The fourth heavy-hole miniband of a GaAs/AlGaAs superlattice with eight layers in 15.7 nm

At zero in-plane momentum, a heavy hole's envelope u(z) has H = −(d/dz) p (d/dz) + V, with p = (38.1/m) meV nm² for a relative mass m. These model layers repeat without end:

layer | material | d (nm) | V (meV) | m
1 | Al0.3Ga0.7As | 1.5 | 150 | 0.38
2 | GaAs | 2.5 | 0 | 0.35
3 | Al0.3Ga0.7As | 1.5 | 150 | 0.38
4 | GaAs | 3 | 0 | 0.35
5 | Al0.1Ga0.9As | 2 | 50 | 0.36
6 | Al0.3Ga0.7As | 1 | 150 | 0.38
7 | GaAs | 3 | 0 | 0.35
8 | Al0.1Ga0.9As | 1.2 | 50 | 0.36

Enclose miniband 4 for all Bloch vectors, in meV.

All bounds are rounded outwards (lower ones down, upper ones up). Widths, gaps and percentages come from the printed bounds.

A free (Neumann) cut lets u jump, so it can only lower the levels. A hard (Dirichlet) one forces u = 0, and can only raise them. Neither leaves any dependence on the Bloch vector. Cutting all eight interfaces leaves boxes with levels V + p(jπ/d)², from j = 0 if free and j = 1 if hard. Here p ≈ 100.263, 108.86, 100.263, 108.86, 105.833, 100.263, 108.86, 105.833 and pπ²/d² ≈ 439.8, 171.9, 439.8, 119.4, 261.1, 989.6, 119.4, 725.4. Rounded outwards, the free levels start 0, 0, 0, 50, 50 and the hard ones 120, 120, 172, 312, 478.

Cutting through the middles of layers 1, 3 and 6 leaves three wells.

between layers | lowest free levels ≥ | lowest hard levels ≤
1 and 3 | 42.5, 159.7 | 74.7, 295.4
3 and 6 | 30.5, 93.8, 173.7 | 40.4, 138.8, 271.8
6 and 1 | 29.0, 106.1 | 46.1, 170.0

Sorted, these put miniband 4 in [93.8, 138.8] and miniband 5 above 106.1, which doesn't separate them.

Each level is certified by a count. A layer's solution with end values u and w gives ⟨H − E⟩ = a(u² + w²) − 2buw, where q = √(|E − V|/p), a = pq cot qd and b = pq/sin qd (hyperbolic if E < V). Adding these forms gives an exact Schur complement, a cyclic matrix in which neighbouring interfaces couple by −b (the last by +b if u is antiperiodic). So the levels below E number Σ ⌊qd/π⌋, over layers with E > V, plus that matrix's negative pivots (Wittrick–Williams).

By Floquet theory the bottom of miniband 4 is the fourth antiperiodic level. At E = 104.6, with p and q unrounded in the later columns:

layer | E − V | q | qd | a | b
1 | −45.4 | 0.6729 | 1.009 | 88.136 | 56.710
2 | 104.6 | 0.9803 | 2.451 | −129.036 | 167.442
3 | −45.4 | 0.6729 | 1.009 | 88.136 | 56.710
4 | 104.6 | 0.9803 | 2.941 | −524.145 | 534.896
5 | 54.6 | 0.7183 | 1.437 | 10.268 | 76.707
6 | −45.4 | 0.6729 | 0.673 | 114.959 | 93.078
7 | 104.6 | 0.9803 | 2.941 | −524.145 | 534.896
8 | 54.6 | 0.7183 | 0.862 | 65.190 | 100.141

From the interface before layer 1, the diagonal is 153.326, −40.900, −40.900, −436.009, −513.877, 125.227, −409.186, −458.955 and the corner entry 100.141. These rounded entries have pivots 153, −61.9, 412, −444, 131, 80.2, −517, 0.68, of the same signs as the exact ones, so the count is 0 + 3 = 3 and the bottom is above 104.6.

The top of miniband 4 is the fourth periodic level. At E = 109.9:

layer | E − V | q | qd | a | b
1 | −40.1 | 0.6324 | 0.949 | 85.784 | 57.778
2 | 109.9 | 1.0048 | 2.512 | −150.125 | 185.745
3 | −40.1 | 0.6324 | 0.949 | 85.784 | 57.778
4 | 109.9 | 1.0048 | 3.014 | −854.856 | 861.825
5 | 59.9 | 0.7523 | 1.505 | 5.275 | 79.795
6 | −40.1 | 0.6324 | 0.632 | 113.286 | 93.879
7 | 109.9 | 1.0048 | 3.014 | −854.856 | 861.825
8 | 59.9 | 0.7523 | 0.903 | 62.823 | 101.420

From the interface before layer 1, the diagonal is 148.607, −64.341, −64.341, −769.072, −849.581, 118.561, −741.570, −792.033 and the corner entry −101.420. These rounded entries have pivots 149, −86.8, 333, −779, 104, 57.2, −896, −0.61, of the same signs as the exact ones, so the count is 0 + 4 = 4 and the top is below 109.9.

Bisecting on the same count gives the levels for each choice of cut:

cut at | bottom ≥ | top ≤ | excess over the last row's width | time
every interface | 50 | 312 | 4948% | –
every barrier | 93.8 | 138.8 | 767% | 0.6 s
middle of layer 1 only | 103.23 | 110.03 | 31% | 0.1 s on average
middle of layer 2 only | 58.0 | 131.8 | 1322% | –
middle of layer 3 only | 100.8 | 112.3 | 122% | –
middle of layer 4 only | 62.2 | 131.5 | 1235% | –
middle of layer 5 only | 99.3 | 127.5 | 443% | –
middle of layer 6 only | 100.7 | 124.6 | 361% | –
middle of layer 7 only | 57.7 | 111.0 | 927% | –
middle of layer 8 only | 103.4 | 114.8 | 120% | –
no cut | 104.66 | 109.85 | – | 0.1 s

The free cut in layer 6 loses about 4.0 at the bottom. Adding γu² just after it and subtracting γu² just before it changes nothing in the uncut crystal, but makes the bound 103.40 at γ = −13, 104.66 at γ = −26 and 97.83 at γ = −52 meV nm. These γ are chosen from the uncut crystal's edge state, as about half, once and twice its p(du/dz)/u ≈ −25.9 there.

With no cut, the bottom is also at most 104.67 and the top at least 109.84, so the width lies in [5.17, 5.19]. Miniband 3 ends in [57.77, 57.78], so the gap below lies in [46.88, 46.90]. Miniband 5 starts in [132.02, 132.03], so the gap above lies in [22.17, 22.19].